Bounds on the spin states of a linear bridge between formally t₂g² and t₂g⁴ ions

The cluster has eight orbitals and 10 electrons, with model parameters in eV:
- ion A: orbitals xz, yz and xy at ε = −8, with xz raised by 0.5; U = 8, J = 1
- ligand L: orbitals x and y at ε = 0; no interaction
- ion B: orbitals xz, yz and xy at ε = −22, with xy raised by 0.5; U = 8, J = 1
Each atom has Σ εᵢnᵢ + U Σ nᵢ↑nᵢ↓, plus Kanamori's (U − 5J/2)nᵢnⱼ − 2J Sᵢ·Sⱼ + J(c†ᵢ↑c†ᵢ↓cⱼ↓cⱼ↑ + h.c.) for each pair of its orbitals. The hopping −t Σσ (c†ᵢσ cⱼσ + h.c.) has t = 0.9 for A(xz)–L(x), A(yz)–L(y), B(xz)–L(x) and B(yz)–L(y).

E(S) is this finite model's lowest energy with total spin S, measured from −63.5 eV, the rounded minimum without hopping. Which spin is lowest, and how much of the Hilbert space does a proof need?

Bounds are rounded outwards (lower ones down, upper ones up, after a tiny safety margin that can shift even round values). Unless stated otherwise, differences and percentages come from the printed numbers.

Write n(s) for an atom with n electrons and spin s. The atomic multiplets used below are
- A: 2(1) at −11 and −10.5; 2(0) at −9 and −8.5; 3(3/2) at −8.5; 3(1/2) at −5.618, −5.5 and −3.382
- L: 0 for any filling
- B: 3(3/2) at −50.5; 4(1) at −52.5; 4(0) at −50.5; 5(1/2) at −49.5

Sort the states of spin S into classes by the multiplet on each atom. If a state's parts have lengths xₖ, then ⟨H⟩ ≥ Σ fₖxₖ² − 2Σ τₖₗxₖxₗ, where fₖ is class k's atomic energy and τₖₗ, for l < k, is the norm of the hopping between two classes. So this comparison matrix's lowest eigenvalue bounds E(S) from below. H also conserves the parity of the electron count in each of {A(xz), L(x), B(xz)}, {A(yz), L(y), B(yz)}, A(xy) and B(xy), so each parity sector can have its own matrix, and E(S) is at least the least of their bounds. Numerically a lowest state lies in (even, even, odd, odd) for S = 0, 1 and 2. There the matrix has 65 classes for S = 0, 80 classes for S = 1 and 40 classes for S = 2, of which the table lists the main ones.

class | A L B | f | τ to earlier rows, S = 0 | τ to earlier rows, S = 1 | τ to earlier rows, S = 2 | x² at the bound, S = 0 | true weight
1 | 2(1) 4(0) 4(1) | 0 | – | – | – | 0.456 | 0.725
2 | 2(1) 4(0) 4(1) | 0.5 | – | – | – | 0.202 | 0.023
3 | 2(0) 4(0) 4(1) | 2 | no such state | – | no such state | – | –
4 | 2(1) 4(0) 4(0) | 2 | no such state | – | no such state | – | –
5 | 2(0) 4(0) 4(1) | 2.5 | no such state | – | no such state | – | –
6 | 3(3/2) 3(1/2) 4(1) | 2.5 | 1.04 to 1, 1.04 to 2 | 1.04 to 1, 1.04 to 2 | 1.04 to 1, 1.04 to 2 | 0.174 | 0.117
7 | 2(1) 3(1/2) 5(1/2) | 3 | 0.900 to 1 | 0.900 to 1, 0.900 to 4 | 0.900 to 1 | 0.046 | 0.070
8 | 2(1) 3(1/2) 5(1/2) | 3.5 | 0.900 to 2 | 0.900 to 2 | 0.900 to 2 | 0.022 | 0.006
9 | 3(3/2) 4(0) 3(3/2) | 4.5 | 1.27 to 6 | 1.27 to 6 | 1.27 to 6 | 0.009 | 0.006
10 | 3(1/2) 3(1/2) 4(1) | 5.382 | 0.766 to 1, 0.473 to 2 | 0.766 to 1, 0.473 to 2, 0.766 to 3, 0.473 to 5 | 0.766 to 1, 0.473 to 2 | 0.019 | 0.014
11 | 3(1/2) 3(1/2) 4(1) | 5.5 | 0.735 to 1, 0.735 to 2 | 0.735 to 1, 0.735 to 2, 1.27 to 3, 1.27 to 5 | 0.735 to 1, 0.735 to 2 | 0.024 | 0.012
12 | 3(3/2) 2(0) 5(1/2) | 5.5 | no such state | 1.10 to 6, 0.636 to 7, 0.636 to 8 | 1.10 to 6, 0.636 to 7, 0.636 to 8 | – | –
13 | 3(3/2) 2(1) 5(1/2) | 5.5 | 1.27 to 6, 1.04 to 7, 1.04 to 8 | 1.27 to 6, 1.04 to 7, 1.04 to 8 | 1.27 to 6, 0.822 to 7, 0.822 to 8 | 0.019 | 0.014
14 | 3(1/2) 3(1/2) 4(1) | 7.618 | 0.473 to 1, 0.766 to 2 | 0.473 to 1, 0.766 to 2, 0.473 to 3, 0.766 to 5 | 0.473 to 1, 0.766 to 2 | 0.009 | 0.003
the rest | … | … | … | … | … | 0.020 | 0.010

With their entries unrounded, the whole matrices' lowest eigenvalues are at least −1.319, −1.667 and −1.382. Next, keep all states below a cut in f. Alone they give an upper bound. Keeping their coupling to the rest, whose own block is replaced by floors from its comparison matrix, gives a lower bound. For S = 0 the cuts keep 7, 13, 102, 293 and 482 of 1176 states. The last row is a verified diagonalization, and the others took 29 s in all.

method | E(0) | E(1) | E(2)
classes by charge alone | ≥ −1.807 | ≥ −1.808 | ≥ −1.414
classes by multiplet | ≥ −1.381 | ≥ −1.922 | ≥ −1.482
classes by multiplet and parity | ≥ −1.319 | ≥ −1.667 | ≥ −1.382
cut at 1 eV | [−1.319, 0.001] | [−1.667, 0.001] | [−1.382, 0.001]
cut at 3 eV | [−1.319, −0.375] | [−1.667, −0.375] | [−1.317, −0.375]
cut at 6 eV | [−1.030, −0.805] | [−1.000, −0.798] | [−0.907, −0.787]
cut at 10 eV | [−0.931, −0.868] | [−0.909, −0.852] | [−0.860, −0.822]
cut at 16 eV | [−0.909, −0.899] | [−0.889, −0.880] | [−0.850, −0.845]
all states | [−0.9081, −0.9080] | [−0.8876, −0.8875] | [−0.8494, −0.8493]

For S = 0 the multiplet bound in the sector shown misses the last row's upper end by 0.411 eV, or 45% of |E(0)|, which measures the gain from hopping. Making the true state's couplings between classes all negative accounts for 1% of the unrounded slack; that part is interference around loops of classes. Finer classes needn't help: for S = 1 and 2, splitting the charge classes by multiplet lowers the bound. The ground state is a singlet, as the same diagonalization puts the spins not shown at or above 1.47 eV, and the triplet is 20.4 to 20.6 meV higher. Given its upper bound, the rows down to the cut at 16 eV already exclude the other spins shown. Comparing the bounds by multiplet and parity with each other would wrongly favour S = 1. Successive intervals from S = 0 are in the ratio 1 : 1.86, where a Heisenberg coupling gives 1 : 2 and pure double exchange gives equal ones.

With every hopping scaled, the bound by multiplet and parity and a Lanczos vector give these brackets.

factor | E(0) | E(1) | E(2) | width/|E(0)|
0.25 | [−0.0622, −0.0584] | [−0.0634, −0.0583] | [−0.0625, −0.0582] | 6.5%
0.5 | [−0.285, −0.231] | [−0.311, −0.230] | [−0.290, −0.227] | 23%
1.5 | [−2.920, −2.037] | [−3.904, −1.955] | [−3.051, −1.754] | 43%
2 | [−4.889, −3.511] | [−6.757, −3.378] | [−5.027, −2.908] | 39%